Exact dimer ground states of a spin-(½, ½, 1) chain with one dimer and a lone spin per cell

Each cell n ∈ ℤ has spins aₙ, bₙ and cₙ of lengths ½, ½ and 1 (ħ = 1), in that order. With Tₙ = aₙ + bₙ,

H = D + λV, D = Σₙ 0.5 Tₙ², V = Σₙ [bₙ·Tₙ₊₁ + 2 cₙ·Tₙ₊₁].

Singlets on these dimers have energy 0. Bracket the range −λ₋ ≤ λ ≤ λ₊ in which no state is lower.

Bounds are rounded outwards (lower ones down, upper ones up). Percentages come from the printed bounds.

If C is a spin, or a sum of spins, outside a dimer of total spin T, and has length at most ℓ, then −r T²/2 ≤ C·T ≤ ℓ T²/2, with r = 1 for ℓ = ½ and ℓ + 1 otherwise, the triplet being the worst case. H ≥ 0 as long as each dimer's term in D pays for its terms in λV.

For λ > 0, the terms of V, grouped by dimer, obey (bₙ₋₁ + cₙ₋₁)·Tₙ + cₙ₋₁·Tₙ ≥ −(5/2 + 2) Tₙ²/2, so λ₊ ≥ 2/9. H is also the sum of the translates of

0.5 T₂² + λ[b₁·T₂ + 2 c₁·T₂],

which on b₁…b₂ first turns negative at |λ| = 0.2336 for total spin ½ and 0.5403 for 3/2 (and no sooner for any other), so λ₊ ≥ 0.233.

Any state with ⟨λV⟩ < 0 wins once |λ| > ⟨D⟩/|⟨V⟩|. Trial states that gained little or nothing are left out. As a product state that repeats every cell, couple c₁ with a₂ + b₂ (spin 1) to a singlet, so that, for example, ⟨c₁·a₂⟩ = −1. Per cell this has ⟨D⟩ = 1 and ⟨V⟩ = −4, so λ₊ ≤ 1/4. The best state of a finite run, with singlets and unpolarized lone spins elsewhere, gives λ₊ ≤ 0.2447 on a₁…b₂ (total spin 0), 0.2432 on c₁…b₃ (1), 0.2418 on a₁…b₃ (0), 0.2412 on c₁…b₄ (1) and 0.2409 on a₁…b₄ (0). Matrix-product states of bond dimension χ give λ₊ ≤ 0.9818/4.0902 ≤ 0.2401 (χ = 4) and 0.9599/4.0135 ≤ 0.2392 (χ = 8). Sharing each term among its copies in a cluster, equally or optimally, gives these lower bounds on λ₊:

best cluster tried of each length | equal shares | optimized | short of 0.2392 by | time
b₁…b₂ | 0.2336 | 0.2336 | 2.3% | 0.02 s
b₁…c₂ | 0.2336 | 0.2336 | 2.3% | 0.02 s
b₁…a₃ | 0.2336 | 0.2336 | 2.3% | 0.02 s
b₁…b₃ | 0.2336 | 0.2369 | 0.96% | 0.05 s
b₁…c₃ | 0.2336 | 0.2369 | 0.96% | 0.09 s
b₁…a₄ | 0.2336 | 0.2369 | 0.96% | 0.3 s
b₁…b₄ | 0.2336 | 0.2378 | 0.59% | 2 s
a₁…b₄ | 0.180 | 0.2378 | 0.59% | 11 s

So 0.2378 ≤ λ₊ ≤ 0.2392. The lower bound comes from the row b₁…b₄, and the upper from the state with χ = 8, by separate certificates that are not printed.

For λ < 0, the terms of −V, grouped by dimer, obey −(bₙ₋₁ + cₙ₋₁)·Tₙ − cₙ₋₁·Tₙ ≥ −(3/2 + 1) Tₙ²/2, so λ₋ ≥ 2/5.

As a product state that repeats every cell, point a₁, b₁, c₁ up. Per cell this has ⟨D⟩ = 1 and ⟨V⟩ = 5/2, so λ₋ ≤ 2/5. So λ₋ = 2/5 exactly.